Flux 0 or π in the spinless t–V model on the three-leg ladder

Spinless fermions move on an infinite one-dimensional lattice with sites A, B and C in each cell. Each cell's bonds, with the far end's cell offset in brackets, are of three types:
  α (legs): A–A(1), C–C(1), with t = 1, V = 1
  β (legs): B–B(1), with t = 1, V = 1
  γ (rungs): A–B, B–C, with t = 0.5, V = 0.5
Coordination numbers are 3 for A and C, and 4 for B.

  H = Σ_bonds [−t T_ij + V n_i n_j],

with T_ij = c†_i c_j + h.c. and n_i = c†_i c_i. In a second model t has the opposite sign on B–B(1), in every cell. Which has the lower ground-state energy per site e, at n = 1/6, 1/3, 1/2, 2/3 and 5/6 fermions per site?

Bounds are rounded outwards (lower ones down, upper ones up). Gaps come from the printed numbers.

Only the product of signs around a ring matters. The mean diagonal element of the k-th power of the matrix −t_ij sums closed walks of k steps. For k = 2 to 6 it is 7/3, 0, 61/6, 0 and 661/12 in the first model, and 7/3, 0, 7.5, 0 and 325/12 in the second, so rings of four sites tell them apart.

Lower bounds come from Anderson's argument. In a symmetry-averaged state equivalent terms have equal means, so one cell of H − μ Σ n_i has the same mean as any cluster operator h with the same total coefficient for each type of term. That mean is at least the lowest level of h over all particle numbers. The equivalent sites are A ~ C. In the second model the symmetries may change signs of c, so within a type a hopping on a reversed bond counts with a minus sign. The coefficients are optimized on the sites A0 B0 A1 B1 A2 B2, and then on A0 B0 C0 A1 B1 C1 A2 B2 C2 A3 B3 C3 B4, in 1 s a point. Sites are named by position, so B1 is site B of cell 1. Upper bounds are from matrix-product states of bond dimension up to 56. The gap between the two is given relative to the energy that the upper bound gains over uncorrelated sites, filled at random.

For the first model at n = 1/2, with sites numbered from 1 as listed, the coefficients on six sites, at μ = 1.2, round to
  h = −2(T_13 + T_35)/2 − (T_24 + T_46)/2 − 0.18(T_12 + T_56)/2 − 0.82 T_34 + 2(n_1 n_3 + n_3 n_5)/2 + (n_2 n_4 + n_4 n_6)/2 − 0.3(n_1 n_2 + n_5 n_6)/2 + 1.3 n_3 n_4 − 0.76(n_1 + n_5)/2 − 1.64 n_3 − 0.19(n_2 + n_6)/2 − 1.01 n_4.
With 0, 1, 2, … fermions the lowest levels are about 0.00, −2.86, −3.541, −3.546, −3.42, −2.54, 0.40. The proved minimum gives e ≥ [−3.5456 + 1.2 × 1.5]/3 ≥ −0.582.

For the second, the coefficients on six sites, at μ = 1.32, round to
  h = −2(T_13 + T_35)/2 + (T_24 + T_46)/2 − 0.01(T_12 + T_56)/2 − 0.99 T_34 + 2(n_1 n_3 + n_3 n_5)/2 + (n_2 n_4 + n_4 n_6)/2 − 0.11(n_1 n_2 + n_5 n_6)/2 + 1.11 n_3 n_4 − 0.98(n_1 + n_5)/2 − 1.66 n_3 − 0.41(n_2 + n_6)/2 − 0.91 n_4.
The levels are about 0.00, −2.98, −3.731, −3.734, −3.730, −2.87, 0.04. The proved minimum gives e ≥ [−3.7339 + 1.32 × 1.5]/3 ≥ −0.585. A separate certificate, not shown, has less rounded coefficients, and its own minimum over all particle numbers gives −0.584.

The table's other lower bounds, including all those on 13 sites, come from separate certificates that are not shown. Unless stated otherwise, what follows uses the better lower bound in each row.
n | model | lower bound, 6 sites | lower bound, 13 sites | upper bound | uncorrelated sites | gap
1/6 | first | −0.445 | −0.383 | −0.358 | 0.037 | 6.3%
1/6 | second | −0.354 | −0.344 | −0.305 | 0.037 | 11%
1/3 | first | −0.633 | −0.565 | −0.491 | 0.148 | 12%
1/3 | second | −0.649 | −0.567 | −0.469 | 0.148 | 16%
1/2 | first | −0.582 | −0.513 | −0.442 | 0.333 | 9.2%
1/2 | second | −0.584 | −0.547 | −0.492 | 0.333 | 6.7%
2/3 | first | −0.188 | −0.123 | −0.050 | 0.593 | 11%
2/3 | second | −0.205 | −0.129 | −0.034 | 0.593 | 15%
5/6 | first | 0.444 | 0.508 | 0.527 | 0.926 | 4.8%
5/6 | second | 0.517 | 0.541 | 0.568 | 0.926 | 7.5%

The second energy minus the first lies, at
  n = 1/6: between −0.344 + 0.358 = 0.014 and −0.305 + 0.383 = 0.078, so the first model is lower.
  n = 1/3: between −0.567 + 0.491 = −0.076 and −0.469 + 0.565 = 0.096, so these bounds do not decide. The trial energies differ by 0.022.
  n = 1/2: between −0.547 + 0.442 = −0.105 and −0.492 + 0.513 = 0.021, so these bounds do not decide. The trial energies differ by −0.05.
  n = 2/3: between −0.129 + 0.050 = −0.079 and −0.034 + 0.123 = 0.089, so these bounds do not decide. The trial energies differ by 0.016.
  n = 5/6: between 0.541 − 0.527 = 0.014 and 0.568 − 0.508 = 0.06, so the first model is lower.
The 6-site bounds already decide n = 1/6.